Anticommutation bounds for the Γ model on a trivalent cage of 1 triangle, 2 quadrilaterals, 5 pentagons and 1 hexagon

With Pauli matrices X, Y, Z on 14 sites, H is the sum of
−YᵢZⱼ − ZᵢYⱼ on i–j = 1–3, 2–9, 4–5, 6–7, 8–14, 10–11, 12–13
−XᵢZⱼ − ZᵢXⱼ on i–j = 1–6, 2–3, 4–10, 5–12, 7–13, 8–9, 11–14
−XᵢYⱼ − YᵢXⱼ on i–j = 1–2, 3–4, 5–6, 7–8, 9–10, 11–12, 13–14
Bound its lowest eigenvalue E₀.

Bounds, including those on the stars' eigenvalues, are rounded outwards (lower ones down, upper ones up). Percentages come from the printed bounds.

The 42 terms alone give E₀ ≥ −42×1 = −42. If strings P anticommute in pairs, (Σ cP)² = Σ c². Split H into such groups, and add up their minima:
  −Y₁Z₃ − Z₂X₃ − Y₃X₄ ≥ −√3
  −Z₁Y₃ − X₁Z₆ − Y₁X₂ ≥ −√3
  −Y₂Z₉ − Z₈X₉ − Y₉X₁₀ ≥ −√3
  −Z₂Y₉ − X₂Z₃ − X₁Y₂ ≥ −√3
  −Y₄Z₅ − X₅Z₁₂ − Y₅X₆ ≥ −√3
  −Z₄Y₅ − X₄Z₁₀ − X₃Y₄ ≥ −√3
  −Y₆Z₇ − X₇Z₁₃ − Y₇X₈ ≥ −√3
  −Z₆Y₇ − Z₁X₆ − X₅Y₆ ≥ −√3
  −Y₈Z₁₄ − Z₁₁X₁₄ − X₁₃Y₁₄ ≥ −√3
  −Z₈Y₁₄ − X₈Z₉ − X₇Y₈ ≥ −√3
  −Y₁₀Z₁₁ − X₁₁Z₁₄ − Y₁₁X₁₂ ≥ −√3
  −Z₁₀Y₁₁ − Z₄X₁₀ − X₉Y₁₀ ≥ −√3
  −Y₁₂Z₁₃ − Z₇X₁₃ − Y₁₃X₁₄ ≥ −√3
  −Z₁₂Y₁₃ − Z₅X₁₂ − X₁₁Y₁₂ ≥ −√3
So E₀ ≥ −14×√3 ≥ −24.249.

Or split H into stars, each with half of each of one site's bonds. Their lowest eigenvalues are at least −1.708 for {1…14}, so E₀ ≥ −23.912.

From above, take a stabilizer state with Y₁Z₃ = Z₁Y₃ = Y₂Z₉ = Z₂Y₉ = Y₄Z₅ = Z₄Y₅ = Y₆Z₇ = Z₆Y₇ = Y₈Z₁₄ = Z₈Y₁₄ = Y₁₀Z₁₁ = Z₁₀Y₁₁ = Y₁₂Z₁₃ = Z₁₂Y₁₃ = +1. The other 28 terms average 0, as each anticommutes with one of these (X₁Z₆ with Y₁Z₃, Z₁X₆ with Y₁Z₃, X₂Z₃ with Z₁Y₃, Z₂X₃ with Y₁Z₃, X₄Z₁₀ with Y₄Z₅, Z₄X₁₀ with Y₄Z₅, X₅Z₁₂ with Y₄Z₅, Z₅X₁₂ with Z₄Y₅, …). So E₀ ≤ −14×1 = −14.

A Lanczos vector on 16,384 states certifies E₀ ≤ −20.83036. Relative to that upper bound, the groups are 16% off, the stars 15% and the stabilizer state 33%. A moment bound minimizes ⟨H⟩ requiring only ⟨O†O⟩ ≥ 0, for O in the span of 1 and:
  the 42 single Paulis (819 moments after symmetry, 0.2 s): E₀ ≥ −40.771, 95.7% off
  the 42 terms, knowing only which anticommute (Lovász): E₀ ≥ −24.249, 16% off
  the terms, with their true products (774 moments, 0.2 s): E₀ ≥ −24.231, 16% off

Uncertified means of each type of term:
term | Lovász | last relaxation | a ground state
YZ | 0.577 | 0.584 | 0.476
ZY | 0.577 | 0.570 | 0.458
XZ | 0.577 | 0.584 | 0.482
ZX | 0.577 | 0.570 | 0.452
XY | 0.577 | 0.570 | 0.544
YX | 0.577 | 0.584 | 0.563